12 repelling beads joined by 11 springs into a tree

Classical beads a to l move in three dimensions. Each of the springs ab, bc, cd, de, dk, dl, ef, eg, eh, ei, ej has the energy r²/2, and each of the 66 pairs of beads adds 1/r, r being their distance. Springs can cross. Enclose the lowest energy E₀.

Bounds are rounded outwards (lower ones down, upper ones up), the best c down, and energies in other dimensions up. Unless stated otherwise, gaps come from the printed bounds, and shares of the gap are rounded so that they add up.

For any w > 0, 1/r ≥ m(w) − wr²/2 with m = (3/2)w^(1/3), and equality at w = 1/r³. Giving each pair a weight w leaves Σ m(w) plus a quadratic form in the positions, with the matrix Ω = L − L(w), where L is the springs' graph Laplacian and L(w) that of the weights. So Ω ⪰ 0 proves E₀ ≥ Σ m(w).

Equal weights. The degrees are 1, 2, 2, 4, 6, 1, 1, 1, 1, 1, 1, 1, and det(λ − L) = λ(λ − 1)⁵(λ⁶ − 17λ⁵ + 102λ⁴ − 264λ³ + 287λ² − 111λ + 12). Its lowest nonzero root, 0.1763, must cover the eigenvalue 12w of L(w), so w = 0.01469 (rounded down) and E₀ ≥ 24.24.

Paths. There are 11, 23, 19, 8, 5 pairs at graph distances D = 1, 2, 3, 4, 5. Try w = c/D³. By Cauchy–Schwarz a pair's r² is at most D times the sum of r² along a shortest path, so it loads each spring there by c/D², shared equally among such paths. The loads, divided by c, are
de: 1 + 8/4 + 16/9 + 6/16 + 5/25 = 5.3528
cd: 1 + 4/4 + 9/9 + 8/16 + 5/25 = 3.7
ef eg eh ei ej: 1 + 5/4 + 3/9 + 1/16 + 1/25 = 2.6858
bc: 1 + 2/4 + 4/9 + 8/16 + 5/25 = 2.6444
dk dl: 1 + 3/4 + 6/9 + 1/16 = 2.4792
ab: 1 + 1/4 + 1/9 + 3/16 + 5/25 = 1.7486
Loads up to 1 keep Ω ⪰ 0, so c ≈ 0.1868. The unrounded c gives m ≈ 0.8575, 0.4287, 0.2858, 0.2144, 0.1715 and E₀ ≥ 27.29. Testing Ω directly allows c = 0.3054, for 32.15.

Free weights. E is convex in the Gram matrix of the beads, so its minimum in 11 dimensions is easy to find, and its unrounded distances give the best w, here rounded down.
pairs | D | r | w | m | r in 3D
ab | 1 | 1.167 | 0.629 | 1.2852 | 1.17
bc | 1 | 1.396 | 0.367 | 1.0739 | 1.40
cd | 1 | 1.709 | 0.2 | 0.8772 | 1.72
de | 1 | 2.188 | 0.0954 | 0.6854 | 2.23
dk dl | 1 | 1.294 | 0.461 | 1.1588 | 1.29
ef eg eh ei ej | 1 | 1.415 | 0.353 | 1.0601 | 1.39–1.49
ac | 2 | 2.563 | 0.0594 | 0.5853 | 2.56
bd | 2 | 3.104 | 0.0334 | 0.4831 | 3.11
ce | 2 | 3.699 | 0.0197 | 0.4051 | 3.75
ck cl | 2 | 2.164 | 0.0986 | 0.6930 | 2.14
df dg dh di dj | 2 | 3.001 | 0.037 | 0.4998 | 2.82–3.71
ek el | 2 | 2.929 | 0.0398 | 0.5121 | 2.98
fg fh fi fj gh gi gj hi hj ij | 2 | 2.089 | 0.109 | 0.7165 | 1.84–2.75
kl | 2 | 1.977 | 0.129 | 0.7579 | 1.96
ad | 3 | 4.270 | 0.0128 | 0.3509 | 4.28
be | 3 | 5.048 | 0.00777 | 0.2971 | 5.11
bk bl | 3 | 3.365 | 0.0262 | 0.4455 | 3.34
cf cg ch ci cj | 3 | 4.391 | 0.0118 | 0.3415 | 3.87–5.20
fk fl gk gl hk hl ik il jk jl | 3 | 3.644 | 0.0206 | 0.4112 | 3.10–4.39
ae | 4 | 6.194 | 0.0042 | 0.2420 | 6.26
ak al | 4 | 4.454 | 0.0113 | 0.3366 | 4.42
bf bg bh bi bj | 4 | 5.680 | 0.00545 | 0.2640 | 5.05–6.52
af ag ah ai aj | 5 | 6.793 | 0.00318 | 0.2206 | 6.11–7.65
Ω has the diagonal 0.256, 0.883, 1.098, 2.551, 4.028, 0.112, 0.112, 0.112, 0.112, 0.112, 0.131, 0.131, and exact elimination finds only the positive pivots 0.256, 0.346, 0.219, 0.167, 0.436, 0.003, 0.003, 0.002, 0.002, 0.0008, 0.001. So E₀ ≥ 36.54. Weights of 14 digits (0.01 s) give 36.56, and with the best of 150 descents in 3D,
36.56 ≤ E₀ ≤ 36.89.

Relative to the upper bound, the gap is 34% with equal weights, 26% with paths, 13% with the best c and 0.89% with free weights. The relaxed optimum spans 7 dimensions (numerically), with Σx² = 62.7, 4.90, 2.18, 2.18, 2.18, 2.18, 1.95 along its principal axes. The trial has Σx² = 65.6, 8.30, 5.69. Of the gap, from unrounded values, 0.1% is the quadratic form Ω, and the tangents lose 99.9%, led by the rows of fg (57.2%), fk (20.9%) and df (9.7%). The best energies found in 1D (53.47) and in 2D (37.82) obey the same bound.